Intermediate Hamiltonians for a charge with two screening lengths in two dimensions

In the continuum in two dimensions, H = −½∇² + V(r) in atomic units, with V(r) = −(4e^(−r) + 10e^(−4r))/r. Bound the lowest level E with |m| = 1, by splitting off a solvable Coulomb Hamiltonian H₀ and projecting the rest on N functions. Errors, in brackets, are relative to the binding energy.

Bounds are rounded outwards (lower ones down, upper ones up), and the Sturmians' κ and Z in the safe direction. Errors come from the printed numbers.

Write H = H₀ + W with W > 0. By Cauchy–Schwarz, W ≥ Σ|i⟩(B⁻¹)ᵢⱼ⟨j| for any N functions, where Bᵢⱼ = ⟨i|1/W|j⟩. Bazley takes H₀'s lowest eigenstates, so the levels are bounded below by those of an N×N matrix, but capped at the first level of H₀ that is left out. Ritz's upper bound uses ⟨i|W|j⟩ in place of B⁻¹. Integrals and eigenvalues are enclosed in interval arithmetic, and errors are measured from the middle of a validated node count's interval. The tables give that matrix's lowest eigenvalue, the cap, and the resulting bounds.

For |m| = 1, −13.203974 < E < −13.203973, and the next level is between −0.1521 and −0.1520. The base potential −14/r leaves W = 2(7 − 2e^(−r) − 5e^(−4r))/r. H₀'s levels begin −392/9, −15.68 and −8, and its first two reduced radial functions are r^(3/2) e^(−28r/3) and (1 − 56r/15)r^(3/2) e^(−28r/5). In the first, ⟨1/W⟩ ≈ 0.03303513, whose inverse 30.27081 replaces ⟨W⟩ ≈ 31.0768. For N = 2, with normalized functions, B ≈ [[0.0330351, −0.00436064], [−0.00436064, 0.0582908]] and B⁻¹ ≈ [[30.5727, 2.28710], [2.28710, 17.3265]].
N | matrix's lowest | cap | lower | Ritz | lower, next level
1 | −13.2847 | −15.68 | −15.7 (19%) | −12.47 (5.6%) | −15.7 (10200%)
2 | −13.332 | −8 | −13.34 (1.0%) | −13.05 (1.2%) | −8.00 (5160%)
3 | −13.324 | −392/81 | −13.33 (0.95%) | −13.09 (0.86%) | −4.84 (3080%)
4 | −13.319 | −392/121 | −13.32 (0.88%) | −13.113 (0.69%) | −3.24 (2030%)
6 | −13.315 | −392/225 | −13.32 (0.88%) | −13.123 (0.61%) | −1.75 (1050%)
The cap sets the lower bound on E at N = 1.

Bound Coulomb states are not complete, but the Sturmians Sₙ, which are r^(3/2) e^(−κr) times Laguerre polynomials orthonormal in the weight 1/r, are. With a base −Z/r, they make H₀ + ½κ² diagonal, with entries κ(n + 1.5) − Z for n = 0, 1, …. Projecting W on Sₙ/r then proves E ≥ −½κ² if that diagonal plus B⁻¹ is positive, and no omitted entry is negative. Any Z ≥ 14 keeps W positive, and Z is taken about as large as the omitted entries allow. The Ritz column uses its own κ, at which −½κ² is its result. For N = 1, κ = 5.6 and Z = 14 give the entries −5.6 and 0, and B⁻¹ ≈ 5.70463 lifts the first to 0.10. For N = 2, κ = 5.184 and Z = 18.1 give the entries −10.324, −5.14 and 0.044. Then B ≈ [[0.09327098, 0.01954524], [0.01954524, 0.08809035]], and the sum [[0.920251, −2.49484], [−2.49484, 6.76553]] has determinant 0.0018.
N | κ | Z | lower | Sturmian Ritz | time
1 | 5.6 | 14 | −15.7 (19%) | −6.1 (54%) | 70 ms
2 | 5.184 | 18.1 | −13.44 (1.8%) | −11.7 (11%) | 0.1 s
3 | 5.146 | 23.1 | −13.241 (0.28%) | −12.87 (2.5%) | 0.2 s
4 | 5.1404 | 28 | −13.2119 (0.060%) | −13.122 (0.62%) | 0.3 s
6 | 5.138938 | 38 | −13.20435 (0.0029%) | −13.1991 (0.037%) | 0.6 s
From below, three Sturmians beat the best result with six bound states.